Exactly solvable pieces for the mixed-spin (5/2, 1) Heisenberg model on a 3/8-depleted face-centred cubic lattice, J = (1, 1/3, 3/4)

Spins 5/2 (A sites) and 1 (B sites) sit on an infinite face-centred cubic lattice with 3/8 of its sites removed. Its 3D cell has five sites (A, B1 to B4), and B2(0,−1,0) is B2 shifted by (0,−1,0) cells. Each cell's 16 bonds form three symmetry classes:
class 1, J₁ = 1: B1–B2(0,−1,0), B1–B3(0,0,1), B2–B4(0,0,1), B3–B4(0,−1,0) (making squares)
class 2, J₂ = 1/3: B1–B2, B1–B3, B2–B4, B3–B4 (making squares)
class 3, J₃ = 3/4: A–B1, A–B1(−1,0,0), A–B2, A–B2(−1,0,0), A–B3, A–B3(−1,0,0), A–B4, A–B4(−1,0,0) (making one-dimensional strands)
H = Σ J Sᵢ·Sⱼ counts each bond once, with ħ = 1. Bound the ground-state energy per site, e.

Decimal bounds are rounded outwards (lower ones down, upper ones up). Gaps and percentages come from the printed numbers.

Let cₖ be the mean of ⟨S·S⟩ over class k. The classes have 4/5, 4/5 and 8/5 bonds per site, so e = (4/5)c₁ + (4/15)c₂ + (6/5)c₃. An operator inequality on a small piece, averaged over its symmetry copies, constrains c₁, c₂ and c₃ in any state. Minimizing e under such constraints gives a lower bound. A piece's sites are numbered as listed, and a sum of spins shares its letter with its quantum number.

Single bonds allow −2 ≤ c₁, c₂ ≤ 1 for spins 1 and 1 and −7/2 ≤ c₃ ≤ 5/2 for spins 1 and 5/2, so e ≥ −19/3, with the optimum c = (−2, −2, −7/2).

Stars.
(a) On the four-arm star {B1, B2(0,−1,0), B3(0,0,1), A, A(1,0,0)}, K = S₂+S₃+S₄+S₅ and T = S₁+K give S₁·K = (1/2)T(T+1) − (1/2)K(K+1) − 1, with minimum −8 at (K, T) = (7, 6) (next −7 at (6, 5), then −6 at (5, 4)). Its bonds 1–2, 1–3 (class 1) and 1–4, 1–5 (class 3) give 2c₁ + 2c₃ ≥ −8, which the last optimum's −11 violates.
(b) On the six-arm star {B1, B2, B3, B2(0,−1,0), B3(0,0,1), A, A(1,0,0)}, K = S₂+…+S₇ and T = S₁+K give S₁·K = (1/2)T(T+1) − (1/2)K(K+1) − 1, with minimum −10 at (K, T) = (9, 8) (next −9 at (8, 7), then −8 at (7, 6)). Its bonds 1–4, 1–5 (class 1), 1–2, 1–3 (class 2) and 1–6, 1–7 (class 3) give 2c₁ + 2c₂ + 2c₃ ≥ −10, which the last optimum's −15 violates.
(c) On the eight-arm star {A, B1, B2, B3, B4, B1(−1,0,0), B2(−1,0,0), B3(−1,0,0), B4(−1,0,0)}, K = S₂+…+S₉ and T = S₁+K give S₁·K = (1/2)T(T+1) − (1/2)K(K+1) − 35/8, with minimum −45/2 at (K, T) = (8, 11/2) (next −20 at (7, 9/2), then −35/2 at (6, 7/2)). Its eight bonds of class 3 give 8c₃ ≥ −45/2, which the last optimum's −28 violates.
By (a), (b) and (c), e = (4/15)(2c₁ + 2c₃) + (2/15)(2c₁ + 2c₂ + 2c₃) + (1/20)(8c₃) ≥ −32/15 − 4/3 − 9/8 = −551/120, now at c = (−19/16, −1, −45/16).

Simplices.
(d) On the triangle {B1, B3, A}, T = S₁+S₂+S₃ gives S₁·S₂ + S₁·S₃ + S₂·S₃ = (1/2)T(T+1) − 51/8, with minimum −6 at T = 1/2 (next −9/2 at 3/2, then −2 at 5/2). Its bonds 1–2 (class 2) and 1–3, 2–3 (class 3) give c₂ + 2c₃ ≥ −6, which the last optimum's −53/8 violates.
By (a), (b) and (d), e = (11/30)(2c₁ + 2c₃) + (1/30)(2c₁ + 2c₂ + 2c₃) + (1/5)(c₂ + 2c₃) ≥ −44/15 − 1/3 − 6/5 = −67/15, now at c = (−3/2, −1, −5/2).

Complete multipartite pieces.
(e) On the square pyramid {A, B1, B4, B2, B3}, K = S₂+S₃, L = S₄+S₅ and T = S₁+K+L give S₁·K + S₁·L + K·L = (1/2)T(T+1) − (1/2)L(L+1) − (1/2)K(K+1) − 35/8, with minimum −10 at (K, L, T) = (2, 2, 1/2) (next −17/2 at (2, 2, 3/2)). Its bonds 2–4, 2–5, 3–4, 3–5 (class 2) and 1–2, 1–3, 1–4, 1–5 (class 3) give 4c₂ + 4c₃ ≥ −10, which the last optimum's −14 violates.
By (a), (c) and (e), e = (2/5)(2c₁ + 2c₃) + (1/60)(8c₃) + (1/15)(4c₂ + 4c₃) ≥ −16/5 − 3/8 − 2/3 = −509/120, now at c = (−19/16, 5/16, −45/16).

Pieces with weighted inner bonds.
(f) On the 7-site piece {B1, B2(0,−1,0), B3(0,0,1), B2, B3, A, A(1,0,0)}, K = S₄+S₅, L = S₆+S₇, M = K+L, N = S₂+S₃+M and T = S₁+N give 4S₁·N + K·L = 2T(T+1) − 2N(N+1) + (1/2)M(M+1) − (1/2)L(L+1) − (1/2)K(K+1) − 4, with minimum −36 at (K, L, M, N, T) = (2, 5, 3, 5, 4) and (2, 5, 4, 6, 5) (next −35 at (2, 5, 5, 7, 6)). Its bonds 1–2, 1–3 (class 1), 1–4, 1–5 (class 2) and 1–6, 1–7, 4–6, 4–7, 5–6, 5–7 (class 3), counted with their weights, give 8c₁ + 8c₂ + 12c₃ ≥ −36, which the last optimum's −163/4 violates.
(g) On the four-triangle windmill {A, B1, B3, B2, B4, B1(−1,0,0), B3(−1,0,0), B2(−1,0,0), B4(−1,0,0)}, K = S₂+S₃, L = S₄+S₅, M = S₆+S₇, N = S₈+S₉, P = K+L+M+N and T = S₁+P give 4S₁·P + 5S₈·S₉ + 5S₆·S₇ + 5S₄·S₅ + 5S₂·S₃ = 2T(T+1) − 2P(P+1) + (5/2)N(N+1) + (5/2)M(M+1) + (5/2)L(L+1) + (5/2)K(K+1) − 115/2, with minimum −70 at (K, L, M, N, P, T) = (1, 1, 1, 1, 4, 3/2), (1, 1, 1, 2, 5, 5/2), (1, 1, 2, 2, 6, 7/2), (1, 2, 2, 2, 7, 9/2) and (2, 2, 2, 2, 8, 11/2) (next −65), up to swapping like groups of sites. Its four class-2 and eight class-3 bonds, counted with their weights, give 20c₂ + 32c₃ ≥ −70, which the last optimum's −335/4 violates.
By (a), (f) and (g), e = (64/165)(2c₁ + 2c₃) + (1/330)(8c₁ + 8c₂ + 12c₃) + (2/165)(20c₂ + 32c₃) ≥ −512/165 − 6/55 − 28/33 = −134/33, now at c = (−14/11, 19/22, −30/11).

Trial states give upper bounds.
Put B1, B2, B3 and B4 down and A up, reversing with each step along the second or third axis. Then 4 of 4, 0 of 4 and 8 of 8 bonds are antiparallel, so c = (−1, 1, −5/2) and e ≤ −53/15 < −3.5333.
On each antiparallel bond, with i up and j down, now apply exp(−2iθ SˣᵢSʸⱼ), and write s = sin θ, u = cos θ. These gates commute, and a partner of spin S shortens a site's mean spin by u^(2S). Summing 2S over a site's partners gives m = 16 (A) and 14 (B1, B2, B3, B4). With g = uᵐ⁻¹, a gated bond's ⟨S·S⟩ is multiplied by gᵢgⱼ + s(gᵢ + gⱼ), and any other's by u^(2S) for each partner that its ends don't share:
  c₁ = −u²⁶ − 2su¹³
  c₂ = u⁸
  c₃ = −(5/2)u²⁸ − (5/2)su¹³ − (5/2)su¹⁵
At s = 0.07, c ≈ (−1.07374, 0.98054, −2.67203) and e ≤ −3.8039.

Each row keeps the pieces above it, except in the last column. Gaps run from the exact fractions above to the −3.8039 of the gated state, relative to its magnitude.
pieces added | inequalities kept for these pieces (the strongest for each left side) | e ≥ | gap | e ≥ from these and single bonds
single bonds | 6 | −6.3334 | 66% | −6.3334
stars | 16 | −4.5917 | 21% | −4.5917
simplices | 1 | −4.4667 | 17% | −5.5334
complete multipartite pieces | 8 | −4.2417 | 12% | −4.6667
pieces with weighted inner bonds | 74 | −4.0607 | 6.7% | −4.1334
The last column also rests on:
  4c₃ ≥ −12, from equal weights on the square {B1, B2, A, A(1,0,0)} (opposite corners first)
  4c₁ ≥ −6, from equal weights on the square {B1, B4(0,−1,1), B2(0,−1,0), B3(0,0,1)} (opposite corners first)
  for simplices, e = (4/5)c₁ + (2/3)c₃ + (4/15)(c₂ + 2c₃) ≥ −8/5 − 7/3 − 8/5 = −83/15
  for complete multipartite pieces, e = (7/30)(4c₃) + (1/5)(4c₁) + (1/15)(4c₂ + 4c₃) ≥ −14/5 − 6/5 − 2/3 = −14/3
  for pieces with weighted inner bonds, e = (8/15)(−c₂) + (1/10)(8c₁ + 8c₂ + 12c₃) ≥ −8/15 − 18/5 = −62/15
Of the inequalities kept in all rows together, 90 aren't printed above, as no bound in the table needs them.

So −4.0607 ≤ e ≤ −3.8039. The gated state leaves slack 0.5085 in (a), 3.1900 in (f) and 4.1058 in (g). Multiplied by 64/165, 1/330 and 2/165, that is 77%, 4% and 19% of the gap of 0.2568. With e ≤ −3.8039, single bonds and the lettered inequalities force c₁ ≤ −0.869; c₂ ≥ 0.382; −2.813 ≤ c₃ ≤ −1.921.

Varying J₂ alone also uses:
  2c₁ ≥ −3, from equal weights on the two-arm star {B1, B2(0,−1,0), B3(0,0,1)}
  8c₂ + 8c₃ ≥ −18, from weights 2 (3–5, 3–6, 4–5, 4–6) and 1 (1–3, 1–4, 1–5, 1–6, 2–3, 2–4, 2–5, 2–6) on the octahedron {A, A(1,0,0), B1, B4, B2, B3}
  12c₂ + 8c₃ ≥ −21, from weights 3 (3–5, 3–6, 4–5, 4–6) and 1 (1–3, 1–4, 1–5, 1–6, 2–3, 2–4, 2–5, 2–6) on the octahedron {A, A(1,0,0), B1, B4, B2, B3}
  10c₁ + 10c₂ + 14c₃ ≥ −43, from weights 5 (1–2, 1–3, 1–4, 1–5, 1–6, 1–7) and 1 (4–6, 4–7, 5–6, 5–7) on the 7-site piece {B1, B2(0,−1,0), B3(0,0,1), B2, B3, A, A(1,0,0)}
  40c₂ + 48c₃ ≥ −105, from weights 6 (1–2, 1–3, 1–4, 1–5, 1–6, 1–7, 1–8, 1–9) and 5 (2–4, 2–5, 3–4, 3–5, 6–8, 6–9, 7–8, 7–9) on the 9-site piece {A, B1, B4, B2, B3, B1(−1,0,0), B4(−1,0,0), B2(−1,0,0), B3(−1,0,0)}
The bound is then a broken line:
J₂ | optimal c | e ≥
0 to 5/16 | (−19/16, 1, −45/16) | −173/40 + (4/5)J₂
5/16 to 1 | (−14/11, 19/22, −30/11) | −236/55 + (38/55)J₂
1 to 13/12 | (−51/40, −9/40, −2) | −171/50 − (9/50)J₂
13/12 to 11/10 | (−13/10, −3/8, −15/8) | −329/100 − (3/10)J₂
11/10 to 23/20 | (−29/20, −3/4, −3/2) | −74/25 − (3/5)J₂
23/20 to 2 | (−3/2, −35/44, −63/44) | −321/110 − (7/11)J₂